Two-dimensional H⁻ in a cavity of radius 0.4: a lower bound from the local energy, built term by term

Electrons 1 and 2 move in the xy plane around a fixed nucleus of charge 1. Their distances from it are a and b, and from each other u, and ∇ acts on the coordinates of both. A hard wall confines them to a ≤ 0.4 and b ≤ 0.4. E is the ground-state energy. In atomic units
  H = −∇²/2 + V, with V = −1/a − 1/b + 1/u.
A large variational calculation gives E ≈ 24.0494 (computed). The task is to prove a lower bound without a basis set.

Use Hylleraas's coordinates s = a + b, t = a − b and u. Let p = ab, and let c = (a² + b² − u²)/(2ab) be the cosine of the angle at the nucleus. So V = 1/u − s/p, and the configurations are |t| ≤ u ≤ s, with a ≤ 0.4 and b ≤ 0.4. The lowest state is unique and has no nodes, so it is a function of s, t and u that is even in t. With Δ = ∇²,
  |∇s|² = 2, |∇t|² = 2, |∇u|² = 2, ∇s·∇t = 0, ∇s·∇u = s(1 − c)/u, ∇t·∇u = t(1 + c)/u, Δs = s/p, Δt = −t/p, Δu = 2/u.

The local energy of φ = exp(−S) is
  W = Hφ/φ = V + ΔS/2 − |∇S|²/2.
For any state ψ of this form, integration by parts gives ⟨ψ|H − W|ψ⟩ = ∫|∇ψ − ψ∇φ/φ|²/2 ≥ 0, so E ≥ inf W (Barta's inequality). Here S must be finite inside the region. It may have cusps, but no kink across a surface, which would add a delta function to W. W is concave in the coefficients of S, so optimizing them is a convex problem with one constraint for each configuration, and only a few constraints are active. Adding a multiple of f to S changes W at the rate Δf/2 − ∇S·∇f. It can raise the best bound by at most its coefficient times the sum of these rates, weighted by the active constraints' Lagrange multipliers. Limits are for ε → 0⁺. Where W diverges, the constraint is that its leading coefficient is not negative, and the rates are those of that coefficient. The rates use the printed coefficients. Multipliers and optimized values are only computed. The multipliers add up to 1, apart from those where W diverges, and negligible ones are left out. “Proved” means that W ≥ the bound, with its denominators cleared, was verified rigorously for all configurations by Bernstein subdivision. Proved bounds are rounded down, and the gaps and their percentages come from the bounds and E as printed.

Start with S = αs + βu + γ(ln(0.16 − a²) + ln(0.16 − b²)), for which
  W = (β + 1)/u − β² + (α − 2)s/(2p) − 2γ/(0.16 − a²) − 2γa²/(0.16 − a²)² − 2γ/(0.16 − b²) − 2γb²/(0.16 − b²)² − (α − γa/(0.16 − a²) − γb/(0.16 − b²))² − (γb/(0.16 − b²) − γa/(0.16 − a²))² − βs(1 − c)(α − γa/(0.16 − a²) − γb/(0.16 − b²))/u − βt(1 + c)(γb/(0.16 − b²) − γa/(0.16 − a²))/u.
With γ = −1, β = −0.5 and α = 2, E ≥ 20.9 is proved, which leaves a gap of 3.1 to the computed E.
At the optimum, the active constraints are:
  (1) s = 0.398, t = 0, u = 0.212 (64° apart as seen from the nucleus): multiplier 1
  (2) s = 0.2 + ε, t = 0.2, u = 0.2 (electron 2 at the nucleus, in line on the same side of the nucleus): εW → α − 2, multiplier 5.1
  (3) s = 0.8 − ε, t = 0, u = ε (electrons 1 and 2 together, both at the wall): ε²W → −4γ² − 4γ, multiplier 2.7
Constraint (1) lies on t = 0, where
  W = −β²(s² − u²)/s² + 2(α − 2)/s + (β + 1)/u − 400γ/(16 − 25s²) − 10000γs²/(16 − 25s²)² − (α + βu/s − 100γs/(16 − 25s²))².

Each new term comes from a scan of simple ones, with constants sized from the variational wave function. Every candidate in turn is added, with all the coefficients roughly optimized, and one is picked by how much of the gap it closes, with a penalty for a long Δf. The other candidates shown are sampled afterwards, favouring those that gain, but leaving out any that beat it or nearly tie. Pairs of the candidates shown are tried too, though some may be skipped. A pair is kept only if it looks clearly better than those tried that include the term picked and have no tiny coefficient. The search also tries dropping a term that it added earlier, or changing any constant in it. These tries are reported only when they are adopted.

Round 1. About 120 candidates are tried for a term δf, including these:
  f = ln(0.05 + s² + t²), Δf = 320(1 + 10s² + 10t²)/(1 + 20s² + 20t²)².
  f = a⁴ + b⁴, Δf = 16a² + 16b².
  f = ln(0.1 + s² + t²), Δf = 160(1 + 5s² + 5t²)/(1 + 10s² + 10t²)².
  f = ln(0.5 + u), Δf = 4/(u(1 + 2u)²).
With all the coefficients optimized again:
  f | rates at (1), (2), (3) | weighted sum | best δ | bound
  ln(0.05 + s² + t²) | −15, 0, 0 | −15 | −0.031 | 21.2
  a⁴ + b⁴ | 0.32, 0, 0 | 0.32 | 5.2 | 22.0
  ln(0.1 + s² + t²) | −9.6, 0, 0 | −9.6 | −0.033 | 21.1
  ln(0.5 + u) | −1.9, 0, 0 | −1.9 | −0.62 | 22.1
Keep ln(0.5 + u), so that S = αs + βu + γ(ln(0.16 − a²) + ln(0.16 − b²)) + δ ln(0.5 + u).
With δ = −0.6, γ = −1, β = 0.3 and α = 2, E ≥ 22.02 is proved, which leaves a gap of 2.0.
At the optimum, the active constraints are:
  (1) s = 0.398, t = 0, u = 0.115 (34° apart as seen from the nucleus): multiplier 0.53
  (2) s = 0.41, t = 0, u = 0.41 (in line on opposite sides of the nucleus): multiplier 0.47
  (3) s = 0.2 + ε, t = 0.2, u = 0.2 (electron 2 at the nucleus, in line on the same side of the nucleus): εW → α − 2, multiplier 5.3
  (4) s = 0.8 − ε, t = 0, u = ε (electrons 1 and 2 together, both at the wall): ε²W → −4γ² − 4γ, multiplier 2.6
Constraint (2) lies on s = u, t = 0, where
  W = (2α + β − 3)/u + δ/(u(0.5 + u)) − δ/(0.5 + u)² − 400γ/(16 − 25u²) − 10000γu²/(16 − 25u²)² − (α + β + δ/(0.5 + u) − 100γu/(16 − 25u²))².

Round 2. About 110 candidates are tried for a term ηf, including these:
  f = a³ + b³, Δf = 9s.
  f = a⁴ + b⁴.
  f = (s² + t²)², Δf = 48(s² + t²).
  f = t²u, Δf = 2t²(3 + 2c)/u + 4u − 2t²u/p.
One more from the sample is left out, because its weighted sum of rates is unreliable.
With all the coefficients optimized again:
  f | rates at (1), (2), (3), (4) | weighted sum | best η | bound
  a³ + b³ | 0.58, 0.56, 0, 0 | 0.57 | 0.81 | 22.35
  a⁴ + b⁴ | 0.31, 0.32, 0, 0 | 0.31 | 4.7 | 22.99
  (s² + t²)² | 1.2, 1.2, 0, 0 | 1.2 | 0.33 | 22.35
  t²u | 0.23, 0.82, −0.08, 0 | 0.083 | no gain (meaning under about 1% of what is left to gain)
Keep a⁴ + b⁴, so that S = αs + βu + γ(ln(0.16 − a²) + ln(0.16 − b²)) + δ ln(0.5 + u) + η(a⁴ + b⁴).
With η = 5, δ = −0.57, γ = −0.96, β = 0.295 and α = 2, E ≥ 22.98 is proved, which leaves a gap of 1.1.

So far, S = 2s + 0.295u − 0.96(ln(0.16 − a²) + ln(0.16 − b²)) − 0.57 ln(0.5 + u) + 5(a⁴ + b⁴)
gives E ≥ 22.98. The gap is 34% of the first one.

The search went further. Those steps are left out, as each gained little or was not proved, but they did lead to a better bound. The best one proved is E ≥ 23.41, which leaves a gap of 0.64, and comes from
  S = 2s + 0.877u − 0.9943(ln(0.16 − a²) + ln(0.16 − b²)) − 0.9 ln(0.5 + u) + 3(a⁴ + b⁴) + 1.3s²t² − 0.3u² − 0.03t²/u − 0.009(ln(0.01 + a²) + ln(0.01 + b²)).